The hyperfine ground state of a vacancy with 15 nuclei

A spin 1/2, S₁, has H = Σ A S₁·I (model values, MHz) with 3 × ¹¹B (I = 3/2, A = 50), 6 × ¹⁴N (I = 1, A = 15), 3 × ¹¹B (I = 3/2, A = 5) and 3 × ¹¹B (I = 3/2, A = −3). Bound the lowest energy E₀.

Bounds are rounded outwards (lower ones down, upper ones up), term by term in the sums for δ. Errors come from the printed bounds.

E₀ is at least the sum of the minima of H's parts, and for spins a ≤ b a dot product lies between −a(b+1) and ab. Nucleus by nucleus, E₀ ≥ −3×50×(1/2)×(3/2 + 1) − 6×15×(1/2)×(1 + 1) − 3×5×(1/2)×(3/2 + 1) − 3×3×(1/2)×(3/2) = −303.

Call the groups' total spins S₂ to S₅. A star of bonds has no sign problem, so by Perron–Frobenius the ground state has each at its largest size, K = 3×3/2 = 9/2 for S₂, 6×1 = 6 for S₃, 3×3/2 = 9/2 for S₄ and 3×3/2 = 9/2 for S₅. Lieb–Mattis gives its total spin, S = |9/2 + 6 + 9/2 − 9/2 − 1/2| = 10. The collinear state gives E₀ ≤ −(1/2)×(50×9/2 + 15×6 + 5×9/2 + 3×9/2) = −175.5, and group by group E₀ ≥ −50×(1/2)×(9/2 + 1) − 15×(1/2)×(6 + 1) − 5×(1/2)×(9/2 + 1) − 3×(1/2)×(9/2) = −210.5.

Slice the couplings into nested layers, each with one coupling to a sum of spins S(…):
  35 S₁·S₂ ≥ −35×(1/2)×(9/2 + 1) = −96.25
  10 S₁·S(2,3) ≥ −10×(1/2)×(21/2 + 1) = −57.5
  5 S₁·S(2,3,4) ≥ −5×(1/2)×(15 + 1) = −40
  −3 S₁·S₅ ≥ −3×(1/2)×(9/2) = −6.75
So E₀ ≥ −200.5.

The negative couplings give at least −6.75, and the positive ones can be treated better. For spin 1/2 and A > 0 the ground state has every group up and the central spin down, mixed with single flip-flops. Its energy is −ΣAK/2 − δ, where the secular equation reads δ = Σ A²K/(2ΣAK + 2δ − A). Here 2ΣAK = 675 and A²K = 50²×9/2 = 11250, 15²×6 = 1350, 5²×9/2 = 112.5. The right side falls with δ, so upper and lower bounds alternate, starting from half the largest A:
  δ ≤ 25 gives δ ≥ 11250/675 + 1350/710 + 112.5/720 ≥ 16.66 + 1.9 + 0.15 = 18.71
  δ ≥ 18.71 gives δ ≤ 11250/662.42 + 1350/697.42 + 112.5/707.42 ≤ 16.99 + 1.94 + 0.16 = 19.09
  δ ≤ 19.09 gives δ ≥ 11250/663.18 + 1350/698.18 + 112.5/708.18 ≥ 16.963 + 1.933 + 0.158 = 19.054
  δ ≥ 19.054 gives δ ≤ 11250/663.108 + 1350/698.108 + 112.5/708.108 ≤ 16.966 + 1.934 + 0.159 = 19.059
So E₀ ≥ −6.75 − (675/4 + 19.059) = −194.559.

From above, couple spins of sizes a and b to c (a ⊗ b → c), step by step. In a coupled state Sᵢ acts as gᵢS(X) (projection theorem), with g = 1 at first. Joining X to Y adds the energy G times the product S(X)·S(Y), where G = Σ A gᵢgⱼ over the bonds between them:
  Align S(2,3) to 21/2: g = 3/7 for spin 9/2 and 4/7 for spin 6.
  S₁ with S(2,3), 1/2 ⊗ 21/2 → 10: product (110 − 0.75 − 120.75)/2 = −5.75, G = 50×(3/7) + 15×(4/7) = 30, energy −172.5; g scales by (0.75 − 5.75)/110 = −1/22 and 23/22.
  S(1,2,3) with S₄, 10 ⊗ 9/2 → 29/2: product (224.75 − 110 − 24.75)/2 = 45, G = 5×(−1/22) = −5/22, energy −225/22; g scales by (110 + 45)/224.75 = 20/29 and 9/29.
  S(1,2,3,4) with S₅, 29/2 ⊗ 9/2 → 10: product (110 − 224.75 − 24.75)/2 = −69.75, G = −3×(−10/319) = 30/319, energy −4185/638.
So E₀ ≤ −172.5 − 225/22 − 4185/638 < −189.28, with S = 10.

Diagonalizing 503 states certifies −194.29 ≤ E₀ ≤ −194.28 MHz. Measured from the upper end, and relative to the 18.78 that it gains below the collinear state, the errors are 579% for nuclei, 86% for groups, 33% for layers, 1.5% for δ and 27% for the coupled state. At total Sᶻ = 10, ⟨Sᶻ⟩ ≈ −0.433 for S₁, 4.293 for S₂, 5.812 for S₃, 4.411 for S₄ and −4.083 for S₅.